# Anderson's bound from overlapping clusters, with boundary terms: two S–H σ bonds of hydrogen sulfide with its S–H2 and S–H3 bonds stretched to 1.90 Å

Hydrogen sulfide (H₂S, SMILES S), with its S–H2 and S–H3 bonds stretched from 1.33 to 1.90 Å. We keep 4 electrons in 4 atom-centred combinations of RHF/cc-pVDZ orbitals, and freeze the other 14. They are 1 = p(S→H2), 2 = s(H2), 3 = p(S→H3), 4 = s(H3). Only the Coulomb integrals (pp|qq) and the larger exchange integrals (pq|pq) are kept, and the mean field of the others is included in h. Off-diagonal elements of h that are smaller than 40 millihartree are dropped.

H = Σ h_pq E_pq + ½ Σ (pq|rs) (E_pq E_rs − δ_qr E_ps), where E_pq = a†_p↑ a_q↑ + a†_p↓ a_q↓. It is defined by these rounded integrals, in units of 10 millihartree, with h_pq = h_qp and (pq|rs) = (qp|rs) = (rs|pq). Any others are zero.
h11 = −150, h22 = −129, h33 = −150, h44 = −129, h12 = −14, h34 = −14
(11|11) = 52, (11|22) = 32, (11|33) = 45, (11|44) = 25, (22|22) = 70, (22|33) = 25, (22|44) = 19, (33|33) = 52, (33|44) = 32, (44|44) = 70
(13|13) = 4

Proved bounds are rounded outwards, and the gaps between them come from the printed numbers. Means, estimates and other approximate numbers below are rounded one at a time, so a list of them can miss its exact total in the last digit, and one that shows as zero may just be small. The bounds and gains that are used to compare choices come from unrounded coefficients, so a proof with rounded ones can differ from them. Choices that are combined are tuned again together, so their gains do not simply add.

The aim is to bound the lowest energy E of 4 electrons from below. If H is a sum of terms H_c on small clusters, and each has the lowest level e_c, then every H_c − e_c is a sum of squares, and E ≥ Σ e_c. Let z1 = E_11 − 1 be the excess of electrons in orbital 1, S1 its spin, T12 = E_12 + E_21 a hop and P12 = (E_12² + E_21²)/2 a pair hop, and so on.

## A trial state

For an upper bound use a Gutzwiller state ψ. Start from the determinant with these molecular orbitals, given as unnormalized combinations of orbitals 1 to 4:
two electrons in each of (10, 9, 0, 0) and (0, 0, 10, 9)
Expand it in occupations of the original orbitals, and multiply each term by g_p for every doubly occupied p, with g = (0.6, 0.6, 0.6, 0.6).
Summing exactly over its determinants gives ⟨z⟩ ≈ (0.06, −0.06, 0.06, −0.06) and E ≤ −416.42.

## Making H short-ranged

Choose a few clusters so that every hop and exchange integral lies in one, preferring those whose couplings are strong and share an orbital: A = {1, 2, 3} and B = {1, 3, 4}. We allow at most four clusters of three orbitals, and stop sooner if an extra one would add little in that respect.
In terms of the z, H has the constant −382, the linear terms −24 z1 − 18 z2 − 24 z3 − 18 z4, and the repulsion ½ Σ J_pq z_p z_q, with J_pq = (pp|qq) − ½ (pq|pq) for p ≠ q and J_pp = (pp|pp). An exchange integral also contributes (pq|pq)(P_pq − 2 S_p·S_q). The repulsion reaches beyond the clusters, so split it into a part that fits inside them and a long-ranged part W(z) that is a sum of squares when the charges add up to zero. The more is kept inside, the less is lost with W. Tuned numerically for clusters that share each term equally, and rounded, the part inside is
0.3 z1² + 21.3 z2² + 0.3 z3² + 21.3 z4² − 7.4 z1 z2 − 6 z1 z4 − 6 z2 z3 − 7.4 z3 z4
Exact elimination shows that the rest, W, is nonnegative for charges that add up to zero. So W(z − m) ≥ 0 for m = (0.1, −0.1, 0.1, −0.1), which is near ⟨z⟩ and has the same sum as z. Dropping that square leaves W(z) − W(z − m), which has at most a constant and terms that are linear in z. Since Σ z = 0, we can also take a tuned chemical potential μ = −20.7 from every linear term and put it in the constant, which matters because the number of electrons in a cluster is not fixed. Then
H ≥ −382 − 0.9 z1 + 5.1 z2 − 0.9 z3 + 5.1 z4 + 0.3 z1² + 21.3 z2² + 0.3 z3² + 21.3 z4² − 7.4 z1 z2 − 6 z1 z4 − 6 z2 z3 − 7.4 z3 z4 − 14 T12 − 8 S1·S3 + 4 P13 − 14 T34

## Equal shares

Divide each term about equally among the clusters that contain it:
HA = −0.5 z1 + 5.1 z2 − 0.5 z3 + 0.1 z1² + 21.3 z2² + 0.1 z3² − 7.4 z1 z2 − 14 T12 − 4 S1·S3 + 2 P13 − 6 z2 z3
HB = −0.4 z1 − 0.4 z3 + 5.1 z4 + 0.2 z1² + 0.2 z3² + 21.3 z4² − 4 S1·S3 + 2 P13 − 6 z1 z4 − 7.4 z3 z4 − 14 T34

| cluster | lowest level, rounded down, with its three best numbers of electrons |
| --- | --- |
| A | −17.33 with 2 (singlet); −17.39 with 3 (doublet); −17.5 with 4 (singlet) |
| B | −17.28 with 2 (singlet); −17.35 with 3 (doublet); −17.28 with 4 (singlet) |

So E ≥ −382 − 17.5 − 17.35 = −416.85.

## Where the clusters disagree

The bound can be low because we dropped a square, or because the separate ground states of the clusters fail to fit together into one state of all the electrons. To fit, they must at least agree about the orbitals that they share. We compare seven types of operator on those orbitals: charges, squared charges, products of charges, hops, spin couplings, pair hops and hops times charges, by which we mean (z_p + z_q) T_pq. Here are the means in those ground states, for up to three operators of each type, on which they differ most.

| operator | in each cluster | in ψ |
| --- | --- | --- |
| z3 | 1.00 in A, 0.06 in B | 0.06 |
| z1² | 0.27 in A, 0.00 in B | 0.27 |
| z3² | 1.00 in A, 0.28 in B | 0.27 |
| S1·S3 | 0.00 in A, 0.05 in B | 0.00 |

Adding x times an operator to one cluster and taking it from another leaves the sum unchanged. To first order it raises the bound by x times the difference of the means, so it should be added where its mean is larger. But that holds only until another level of a cluster becomes its lowest, which can be almost at once, as tuning μ tends to leave two levels nearly tied. So the means are only a guide. Even operators that aren't in H can be moved.

Here is the bound when some types of operator may be moved in the best way, with μ and the split of the repulsion tuned again each time (computed, not proved). With exactly equal shares it is about −416.72, and all the types together would give about −416.72. To find which of them matter, add them one at a time, best first. Stop at four, or once all the rest would gain less than 1 millihartree or 8% of the remaining gap to the upper bound. Besides rounding, two things can make a proof fall short of these bounds: its tuning favours small coefficients, and leaves W a safety margin.

Here moving operators gains too little, so keep the equal shares.

The lower bound is at most 0.43 below the upper bound. Evaluating each nonnegative part in ψ shows where that slack lies.

| part | slack |
| --- | --- |
| the dropped square W(z − m) | 0.00 |
| cluster A, above its lowest level | 0.26 |
| cluster B, above its lowest level | 0.17 |

## Result

So −416.85 ≤ E ≤ −416.42 is proved for this Hamiltonian. The window is 0.43 wide (about 4.3 millihartree). Diagonalizing in floating point gives E ≈ −416.72, which isn't part of the proof.

# The same method for H₇²⁺ on a square lattice with spacing 1.70 Å

H₇²⁺, on the sites (0,1), (1,0), (1,1), (1,2), (1,3), (2,0), (2,1) of a square lattice with spacing 1.70 Å. We keep all 5 electrons, in 7 atom-centred combinations of ROHF/6-31G orbitals of the doublet. They are 1 = s(H1), 2 = s(H2), 3 = s(H3), 4 = s(H4), 5 = s(H5), 6 = s(H6), 7 = s(H7). Only the Coulomb integrals (pp|qq) are kept, and the mean field of the others is included in h. Off-diagonal elements of h that are smaller than 40 millihartree are dropped.

H = Σ h_pq E_pq + ½ Σ (pq|rs) (E_pq E_rs − δ_qr E_ps), where E_pq = a†_p↑ a_q↑ + a†_p↓ a_q↓. It is defined by these rounded integrals, in units of 10 millihartree, with h_pq = h_qp and (pq|rs) = (qp|rs) = (rs|pq). Any others are zero.
h11 = −166, h22 = −178, h33 = −206, h44 = −182, h55 = −143, h66 = −168, h77 = −182, h13 = −9, h23 = −9, h26 = −9, h34 = −9, h37 = −9, h45 = −10, h67 = −9
(11|11) = 68, (11|22) = 22, (11|33) = 31, (11|44) = 22, (11|55) = 14, (11|66) = 14, (11|77) = 16, (22|22) = 71, (22|33) = 30, (22|44) = 15, (22|55) = 10, (22|66) = 30, (22|77) = 21, (33|33) = 71, (33|44) = 30, (33|55) = 16, (33|66) = 22, (33|77) = 30, (44|44) = 70, (44|55) = 30, (44|66) = 14, (44|77) = 22, (55|55) = 68, (55|66) = 10, (55|77) = 14, (66|66) = 69, (66|77) = 30, (77|77) = 71

The aim is to bound the lowest energy E of 5 electrons from below.

## A trial state

For an upper bound use a Gutzwiller state ψ. Start from the determinant with these molecular orbitals, given as unnormalized combinations of orbitals 1 to 7:
two electrons in each of (−6, 19, 1, −8, −5, 19, 20) and (14, 6, 20, 15, 8, 1, 6)
one up electron in (−19, 1, −8, 17, 20, 4, 1)
Expand it in occupations of the original orbitals, and multiply each term by g_p for every doubly occupied p, with g = (0.3, 0.3, 0.65, 0.55, 0.4, 0.65, 0.3).
Summing exactly over its determinants gives ⟨z⟩ ≈ (−0.26, −0.37, −0.06, −0.21, −0.42, −0.32, −0.34) and E ≤ −714.21.

## Making H short-ranged

Choose a few clusters so that every hop and exchange integral lies in one, preferring those whose couplings are strong and share an orbital: A = {1, 2, 3, 4}, B = {2, 3, 6, 7} and C = {3, 4, 5, 7}. We allow at most three clusters of four orbitals, and stop sooner if an extra one would add little in that respect.
In terms of the z, H has the constant −782, the linear terms −13 z1 − 14.5 z2 − 11.5 z3 − 14 z4 − 15 z5 − 13.5 z6 − 13.5 z7, and the repulsion ½ Σ J_pq z_p z_q, with J_pq = (pp|qq). The repulsion reaches beyond the clusters, so split it into a part that fits inside them and a long-ranged part W(z) that is a sum of squares when the charges add up to zero. Tuned numerically for clusters that share each term equally, and rounded, the part inside is
25.2 z1² + 25.4 z2² + 9.2 z3² + 22.3 z4² + 23.9 z5² + 29.1 z6² + 28.1 z7² + 4.2 z1 z2 − 4 z1 z3 + 4.1 z1 z4 − 5.7 z2 z3 + 0.4 z2 z4 + 15.4 z2 z6 + 5.2 z2 z7 − 4.7 z3 z4 − 14.6 z3 z5 − 9.6 z3 z6 − 3.4 z3 z7 + 7.4 z4 z5 + 4.6 z4 z7 + 0.3 z5 z7 + 17.5 z6 z7
Exact elimination shows that the rest, W, is nonnegative for charges that add up to zero. So W(z − m) ≥ 0 for m = (−0.3, −0.4, −0.1, −0.2, −0.4, −0.3, −0.3), which is near ⟨z⟩ and has the same sum as z. Dropping that square leaves W(z) − W(z − m), which has at most a constant and terms that are linear in z. Since Σ z = −2, we can also take a tuned chemical potential μ = −70.8 from every linear term and put it in the constant, which matters because the number of electrons in a cluster is not fixed. Then
H ≥ −674.36 + 23.72 z1 + 23.27 z2 − 9.42 z3 + 18.58 z4 + 24.83 z5 + 30.31 z6 + 25.69 z7 + 25.2 z1² + 25.4 z2² + 9.2 z3² + 22.3 z4² + 23.9 z5² + 29.1 z6² + 28.1 z7² + 4.2 z1 z2 − 4 z1 z3 + 4.1 z1 z4 − 5.7 z2 z3 + 0.4 z2 z4 + 15.4 z2 z6 + 5.2 z2 z7 − 4.7 z3 z4 − 14.6 z3 z5 − 9.6 z3 z6 − 3.4 z3 z7 + 7.4 z4 z5 + 4.6 z4 z7 + 0.3 z5 z7 + 17.5 z6 z7 − 9 T13 − 9 T23 − 9 T26 − 9 T34 − 9 T37 − 10 T45 − 9 T67

## Equal shares

Divide each term about equally among the clusters that contain it:
HA = 23.72 z1 + 11.6 z2 − 3.1 z3 + 9.3 z4 + 25.2 z1² + 12.7 z2² + 3.1 z3² + 11.2 z4² + 4.2 z1 z2 − 4 z1 z3 − 9 T13 + 4.1 z1 z4 − 2.9 z2 z3 − 4.5 T23 + 0.4 z2 z4 − 2.4 z3 z4 − 4.5 T34
HB = 11.67 z2 − 3.1 z3 + 30.31 z6 + 12.8 z7 + 12.7 z2² + 3.1 z3² + 29.1 z6² + 14.1 z7² − 2.8 z2 z3 − 4.5 T23 + 15.4 z2 z6 − 9 T26 + 5.2 z2 z7 − 9.6 z3 z6 − 1.7 z3 z7 − 4.5 T37 + 17.5 z6 z7 − 9 T67
HC = −3.22 z3 + 9.28 z4 + 24.83 z5 + 12.89 z7 + 3 z3² + 11.1 z4² + 23.9 z5² + 14 z7² − 2.3 z3 z4 − 4.5 T34 − 14.6 z3 z5 − 1.7 z3 z7 − 4.5 T37 + 7.4 z4 z5 − 10 T45 + 4.6 z4 z7 + 0.3 z5 z7

| cluster | lowest level, rounded down, with its three best numbers of electrons |
| --- | --- |
| A | −11.89 with 2 (singlet); −14 with 3 (doublet); −13.99 with 4 (triplet) |
| B | −20.2 with 2 (singlet); −20.19 with 3 (doublet); −19.12 with 4 (singlet) |
| C | −18.35 with 2 (singlet); −18.37 with 3 (doublet); −18.39 with 4 (singlet) |

So E ≥ −674.36 − 14 − 20.2 − 18.39 = −726.95.

## Where the clusters disagree

The bound can be low because we dropped a square, or because the separate ground states of the clusters fail to fit together into one state of all the electrons. Here are the means in those ground states, for up to three operators of each type, on which they differ most.

| operator | in each cluster | in ψ |
| --- | --- | --- |
| z3 | 0.00 in A, −0.87 in B, 0.30 in C | −0.06 |
| z4 | −0.18 in A, 0.14 in C | −0.21 |
| z3² | 0.37 in A, 0.87 in B, 0.35 in C | 0.34 |
| z4² | 0.21 in A, 0.30 in C | 0.36 |
| z7² | 0.37 in B, 0.31 in C | 0.37 |
| z2 z3 | −0.12 in A, 0.26 in B | 0.00 |
| T23 | 0.94 in A, 0.54 in B | 0.44 |
| S2·S3 | −0.13 in A, −0.02 in B | −0.03 |
| P23 | 0.05 in A, 0.01 in B | 0.01 |
| (z2 + z3) T23 | −0.36 in A, −0.45 in B | −0.17 |
| z3 z4 | −0.07 in A, −0.01 in C | −0.09 |
| T34 | 0.75 in A, 0.46 in C | 0.96 |
| S3·S4 | −0.10 in A, −0.05 in C | −0.14 |
| (z3 + z4) T34 | −0.21 in A, 0.14 in C | −0.21 |
| z3 z7 | 0.19 in B, −0.30 in C | 0.00 |
| T37 | 0.57 in B, 1.53 in C | 0.42 |
| S3·S7 | −0.03 in B, −0.48 in C | −0.03 |
| P37 | 0.01 in B, 0.14 in C | 0.01 |
| (z3 + z7) T37 | −0.45 in B, 0.01 in C | −0.16 |

Here is the bound when some types of operator may be moved in the best way, with μ and the split of the repulsion tuned again each time (computed, not proved). With exactly equal shares it is about −726.79, and all the types together would give about −720.08.

Alone: charges, −725.89; squared charges, −726.36; products of charges, −726.58; hops, −726.33; spin couplings, −726.57; pair hops, −726.67; hops times charges, −726.41. Take the charges.

Adding next: squared charges, −723.11; products of charges, −725.46; hops, −724.34; spin couplings, −725.14; pair hops, −725.68; hops times charges, −724.52. Take the squared charges.

Adding next: products of charges, −722.52; hops, −720.69; spin couplings, −722.24; pair hops, −722.44; hops times charges, −722.29. Take the hops.

Adding next: products of charges, −720.63; spin couplings, −720.37; pair hops, −720.62; hops times charges, −720.59. Take the spin couplings.

## A second bound

Tuned again for that choice, and rounded, the part inside is
24.8 z1² + 30.1 z2² + 6.8 z3² + 25.8 z4² + 28.9 z5² + 29.5 z6² + 28.6 z7² + 7.5 z1 z2 − 6.8 z1 z3 + 3.6 z1 z4 − 3.9 z2 z3 + 0.5 z2 z4 + 20 z2 z6 + 8.9 z2 z7 − 7.8 z3 z4 − 17.3 z3 z5 − 11.3 z3 z6 − 5.3 z3 z7 + 16 z4 z5 + 6 z4 z7 + 2.2 z5 z7 + 18.2 z6 z7
Exact elimination shows that the new W is also nonnegative for charges that add up to zero. With the same m, and μ = −70,
H ≥ −672.104 + 23.62 z1 + 29.91 z2 − 13.6 z3 + 22.62 z4 + 30.05 z5 + 31.63 z6 + 27.73 z7 + 24.8 z1² + 30.1 z2² + 6.8 z3² + 25.8 z4² + 28.9 z5² + 29.5 z6² + 28.6 z7² + 7.5 z1 z2 − 6.8 z1 z3 + 3.6 z1 z4 − 3.9 z2 z3 + 0.5 z2 z4 + 20 z2 z6 + 8.9 z2 z7 − 7.8 z3 z4 − 17.3 z3 z5 − 11.3 z3 z6 − 5.3 z3 z7 + 16 z4 z5 + 6 z4 z7 + 2.2 z5 z7 + 18.2 z6 z7 − 9 T13 − 9 T23 − 9 T26 − 9 T34 − 9 T37 − 10 T45 − 9 T67

Letting the charges, squared charges, hops and spin couplings move, and rounding, gives
HA = 23.62 z1 + 4.7 z2 + 0.1 z3 + 1.1 z4 + 24.8 z1² + 3 z2² + 2 z3² − 0.1 z4² + 7.5 z1 z2 − 6.8 z1 z3 − 9 T13 + 3.6 z1 z4 − 1.9 z2 z3 − 1.6 T23 − 0.4 S2·S3 + 0.5 z2 z4 − 3.9 z3 z4 − 1.8 T34 + 4.4 S3·S4
HB = 25.21 z2 − 6.4 z3 + 31.63 z6 + 24 z7 + 27.1 z2² + 0.4 z3² + 29.5 z6² + 26 z7² − 2 z2 z3 − 7.4 T23 + 0.4 S2·S3 + 20 z2 z6 − 9 T26 + 8.9 z2 z7 − 11.3 z3 z6 − 2.6 z3 z7 − 7.9 T37 − 0.1 S3·S7 + 18.2 z6 z7 − 9 T67
HC = −7.3 z3 + 21.52 z4 + 30.05 z5 + 3.73 z7 + 4.4 z3² + 25.9 z4² + 28.9 z5² + 2.6 z7² − 3.9 z3 z4 − 7.2 T34 − 4.4 S3·S4 − 17.3 z3 z5 − 2.7 z3 z7 − 1.1 T37 + 0.1 S3·S7 + 16 z4 z5 − 10 T45 + 6 z4 z7 + 2.2 z5 z7

| cluster | lowest level, rounded down, with its three best numbers of electrons |
| --- | --- |
| A | −12.37 with 2 (singlet); −12.31 with 3 (doublet); −12.3 with 4 (singlet) |
| B | −22.76 with 2 (singlet); −22.8 with 3 (doublet); −22.81 with 4 (singlet) |
| C | −13.31 with 1 (doublet); −13.28 with 3 (doublet); −13.28 with 4 (singlet) |

So E ≥ −672.104 − 12.37 − 22.81 − 13.31 = −720.594.

The lower bound is at most 6.39 below the upper bound.

| part | slack |
| --- | --- |
| the dropped square W(z − m) | 0.22 |
| cluster A, above its lowest level | 1.82 |
| cluster B, above its lowest level | 1.87 |
| cluster C, above its lowest level | 2.46 |
| rounding of the total and of the rows above | 0.02 |

## Result

So, rounding outwards, −720.60 ≤ E ≤ −714.21 is proved for this Hamiltonian. The window is 6.39 wide (about 64 millihartree). Diagonalizing in floating point gives E ≈ −715.70, which isn't part of the proof.